When do the charges 4 and −5 bind the state (0,0,0)?

An electron in ℝ³ has H = −½Δ − 4/r_A + 5/r_B in atomic units, with A and B fixed R apart. In ξ = (r_A+r_B)/R and η = (r_B−r_A)/R, that state has axial angular momentum m = 0, no node in ξ and no node in η. We enclose the critical distance R* beyond which its energy E is negative.

Bounds are rounded outwards (lower ones down, upper ones up). Gaps and percentages come from the printed bounds, and the last table's shares are rounded down.

Far apart it is A's n = 1 parabolic state with n₁ = 0 and n₂ = 0, and E ≈ −8 + 5/R, whose first two terms cancel at R = 0.625. By scaling, a level once bound stays so as R grows. At zero energy, 2r_Ar_B·H splits into X = −∂(ξ²−1)∂ + Rξ and Y = −∂(1−η²)∂ − 9Rη. The state is bound exactly when X's lowest eigenvalue α and Y's lowest β have α + β < 0.
Put κ² = 2R and x = κ(ξ−1). Expand in Laguerre functions, f = e^(−x/2) Σ cₖLₖ(x). X is the diagonal κ(2k+1) + κ²/2 + ¼, plus D†D with D = x d/dx + ½. D†D is a sum of squares, Σ ¼[k·cₖ₋₁ − (k+1)cₖ₊₁]². On series Σ (2l+1)uₗPₗ(η) of Legendre polynomials, Y has the form Σ [(2l+1)(l²+l−9R)uₗ² + 9R(l+1)(uₗ−uₗ₊₁)²]. Dropping squares lowers every eigenvalue, setting coefficients to zero raises it, and the negative pivots of Gaussian elimination count a form's negative eigenvalues. Forms are shown rounded, but their pivots come from the exact ones.

Take κ = 0.95, so R = 0.45125, and drop the squares that reach k ≥ 3 or l ≥ 4. X − 1.8 leaves a tail ≥ 5.55 and
−0.1488c₀² + 1.751c₁² + 3.651c₂² + 0.25c₁² + 0.25(c₀ − 2c₂)²,
with the pivots 0.101 (c₀), 2.00 (c₁), 2.18 (c₂), so α ≥ 1.8. Y + 1.8 leaves a tail ≥ 17.7 and this matrix:
l | diagonal | to l+1 | pivot
0 | 1.8 | −4.061 | 1.80
1 | 11.4 | −8.123 | 2.24
2 | 39 | −12.18 | 9.50
3 | 80.36 | – | 64.7
With no negative pivot, β ≥ −1.8, so R* ≥ 0.45125.

Take κ = 1, so R = 0.5, and zero the coefficients with k ≥ 3 or l ≥ 4. X − 2.01 leaves the form
−0.26c₀² + 1.74c₁² + 3.74c₂² + 0.25c₁² + 0.25(c₀ − 2c₂)² + 0.25(2c₁)² + 0.25(3c₂)²,
with the pivots −0.0100 (c₀), 2.99 (c₁), 32.0 (c₂), so α < 2.01. Y + 2.01 leaves this matrix:
l | diagonal | to l+1 | pivot
0 | 2.01 | −4.5 | 2.01
1 | 12.03 | −9 | 1.96
2 | 40.05 | −13.5 | −1.37
3 | 98.07 | – | 231
With one negative pivot, β < −2.01, so R* < 0.5.

With R tuned, longer cuts close in on R*:
Laguerre terms | Legendre terms | R* ≥ | R* < | gap/R* | time
2 | 2 | 0.275 | 0.574 | 62% | 6 ms
2 | 3 | 0.408 | 0.496 | 18% | 5 ms
3 | 4 | 0.4781 | 0.4832 | 1.1% | 7 ms
4 | 4 | 0.4781 | 0.4832 | 1.1% | 8 ms
6 | 4 | 0.4813 | 0.4825 | 0.25% | 10 ms
9 | 5 | 0.482273 | 0.482290 | 0.0035% | 20 ms
13 | 6 | 0.48228624 | 0.48228672 | 0.00010% | 20 ms
The estimate 0.625 was 30% too large.

Past 0.482, separation at E < 0 encloses the energy:
R | E | share of −8, at least | large-R series
0.53 | [−0.331, −0.330] | 4.1% | 1.43
0.63 | [−1.08, −1.07] | 13% | −0.0635
0.77 | [−2.02, −2.01] | 25% | −1.51
0.96 | [−3.03, −3.02] | 37% | −2.79
1.4 | [−4.49, −4.48] | 56% | −4.43
2.4 | [−5.93, −5.92] | 74% | −5.92